Handy–Bessis bounds for a linear rotor in the potential 50 cos²θ − 10 cos⁴θ − 20 cos⁶θ, with M = 1

A linear rigid rotor at an angle θ to a field has H = J² + V, with V = 50 cos²θ − 10 cos⁴θ − 20 cos⁶θ, in units of its rotational constant. Its angular momentum about the field is M = 1, and J is not truncated. Bound the lowest level of this sector, E₀.

Bounds, including derived ones, are rounded outwards (lower ones down, upper ones up). Widths and widening factors come from the printed numbers, and keep two significant digits.

Let z = cos θ, with a prime for d/dz. The lowest state has no node, so μₜ = ∫zᵗ Gψ dz, with G = (1 − z²)^(1/2), are the moments of a positive measure. For a test function Gh, (H − E)Gh = GR with
  R = (z² − 1)h″ + 4zh′ + (−20z⁶ − 10z⁴ + 50z² + 2 − E)h.
At E = E₀, ∫GRψ dz = 0. Taking h = zᵗ for even t gives
  −20μₜ₊₆ − 10μₜ₊₄ + 50μₜ₊₂ + [(t + 1)(t + 2) − E]μₜ − t(t − 1)μₜ₋₂ = 0
With μ₀ = 1, in terms of E, μ₂ and μ₄,
  μ₆ = 0.1 − 0.05E + 2.5μ₂ − 0.5μ₄
  μ₈ = −0.15 + 0.025E − 0.65μ₂ − 0.05Eμ₂ + 2.75μ₄
  μ₁₀ = (26 − 11E + 478μ₂ + 2Eμ₂ − 90μ₄ − 4Eμ₄)/80
  μ₁₂ = (−206 − 11E + 2E² + 1910μ₂ − 210Eμ₂ + 3630μ₄ + 40Eμ₄)/800
  μ₁₄ = (−22 − 123E − 4E² + 6110μ₂ + 2Eμ₂ + 4E²μ₂ + 13910μ₄ − 460Eμ₄)/1600

Their Hankel matrix must be positive, also when weighted by 1 − z². For instance,
  μ₂μ₆ − μ₄² = 0.1μ₂ − 0.05Eμ₂ + 2.5μ₂² − 0.5μ₂μ₄ − μ₄² ≥ 0
  μ₄μ₈ − μ₆² = (−4 + 4E − E² − 200μ₂ + 100Eμ₂ − 20μ₄ − 10Eμ₄ − 2500μ₂² + 740μ₂μ₄ − 20Eμ₂μ₄ + 1000μ₄²)/400 ≥ 0
Where that fails, some h has R > 0, which the integral above forbids at E₀. At E = 3,
  h = −z² + 1.7
  h′ = −2z
  h″ = −2
  R = 20z⁸ − 24z⁶ − 67z⁴ + 76z² + 0.3
R is positive for −1 < z < 1, with minimum 0.30 at z = 0. As h > 0 too, the local energy E + R/h exceeds E, and E₀ > 3 (Barta).
At E = 6.9,
  h = −z⁶ + 2.5z⁴ − 2.2z² + 0.893
  h′ = −6z⁵ + 10z³ − 4.4z
  h″ = −30z⁴ + 30z² − 4.4
  R = 20z¹² − 40z¹⁰ − 31z⁸ + 80.04z⁶ − 31.18z⁴ + 3.43z² + 0.0243
R is positive for −1 < z < 1, with minimum 0.024 at z = 0. Also h > 0, so E₀ > 6.9.
At E = 9,
  h = −z⁴ + 2z² − 0.8
  h′ = −4z³ + 4z
  h″ = −12z² + 4
  R = 20z¹⁰ − 30z⁸ − 54z⁶ + 87z⁴ − 22z² + 1.6
R is positive for −1 < z < 1, with minimum 0.062 at z ≈ ±0.386. Here h changes sign at z ≈ ±0.743. Kept only where h < 0, so that hR < 0, the test function is a trial state of energy below E, so E₀ < 9.
At E = 7.3,
  h = z⁶ − 2z⁴ + 1.8z² − 0.7
  h′ = 6z⁵ − 8z³ + 3.6z
  h″ = 30z⁴ − 24z² + 3.6
  R = −20z¹² + 30z¹⁰ + 34z⁸ − 55.3z⁶ + 21.6z⁴ − 2.54z² + 0.11
R is positive for −1 < z < 1, with minimum 0.018 at z ≈ ±0.289. Here h changes sign at z ≈ ±0.923, so E₀ < 7.3.
The table has the best bounds found as more moments are used, each with an exactly checked h. Diagonalization guides the search for E. The interval's width is relative to the first excitation energy in this sector, E₁ − E₀ ≈ 12.0.

moments up to | largest parity block | E₀ | width | seconds
z⁶ | 2 | [1.9, 25.6] | 2.0 | 0.03
z⁸ | 3 | [3.3, 11.5] | 0.68 | 0.03
z¹⁰ | 3 | [6.5, 8.7] | 0.18 | 0.03
z¹² | 4 | [6.95, 7.25] | 0.025 | 0.03
z¹⁴ | 4 | [7.128, 7.156] | 0.0023 | 0.04
z¹⁶ | 5 | [7.13738, 7.13805] | 5.6×10⁻⁵ | 0.04
z²⁰ | 6 | [7.137826, 7.137873] | 3.9×10⁻⁶ | 0.05
z²⁴ | 7 | [7.1378459, 7.1378461] | 1.7×10⁻⁸ | 0.06

With moments up to z¹²: leaving out the matrix weighted by 1 − z² widens the interval to [−42.3, 15.4], by a factor of 190.

Perturbation theory about the free rotor multiplies its lowest state by 1 + h₁ + h₂ + …, with
  h₁ = (−1548z² + 285z⁴ + 140z⁶)/378
  h₂ = (11723512896z² + 21763095600z⁴ − 9857477000z⁶ − 3711511125z⁸ + 799250760z¹⁰ + 176576400z¹²)/4290806520
Its partial sums, of the terms as rounded, compare with the best bounds on E₀ as follows.

order | energy term | sum | (sum − nearer bound)/(E₁ − E₀)
0 and 1 | 214/21 ≈ 10.190 | 10.190 | 0.25
2 | ≈ −5.464 | 4.726 | −0.20
3 | ≈ 3.413 | 8.139 | 0.083
4 | ≈ −0.072 | 8.067 | 0.077
5 | ≈ −3.045 | 5.022 | −0.18
6 | ≈ 3.350 | 8.372 | 0.10

Let E* be the lowest level for M = 2. With test functions (1 − z²) h,
  R = (z² − 1)h″ + 6zh′ + (−20z⁶ − 10z⁴ + 50z² + 6 − E)h
  −20μₜ₊₆ − 10μₜ₊₄ + 50μₜ₊₂ + [(t + 2)(t + 3) − E]μₜ − t(t − 1)μₜ₋₂ = 0
  μ₆ = 0.3 − 0.05E + 2.5μ₂ − 0.5μ₄
  μ₈ = −0.25 + 0.025E − 0.25μ₂ − 0.05Eμ₂ + 2.75μ₄
  μ₁₀ = (70 − 11E + 462μ₂ + 2Eμ₂ − 42μ₄ − 4Eμ₄)/80
At E = 10,
  h = z⁴ − z² + 0.49
  h′ = 4z³ − 2z
  h″ = 12z² − 2
  R = −20z¹⁰ + 10z⁸ + 50.2z⁶ − 22.9z⁴ + 2.5z² + 0.04
R is positive for −1 < z < 1, with minimum 0.029 at z ≈ ±0.474. Also h > 0, so E* > 10.
At E = 10.5,
  h = z⁶ − 2z⁴ + 1.93z² − 0.864
  h′ = 6z⁵ − 8z³ + 3.86z
  h″ = 30z⁴ − 24z² + 3.86
  R = −20z¹² + 30z¹⁰ + 31.4z⁸ − 40.52z⁶ + 12.14z⁴ − 0.865z² + 0.028
R is positive for −1 < z < 1, with minimum 0.010 at z ≈ ±0.213. Here h changes sign at z ≈ ±0.961, so E* < 10.5.
Moments up to z²⁴ put E* in [10.4339178, 10.4339179], and E* − E₀ in [3.2960717, 3.2960720].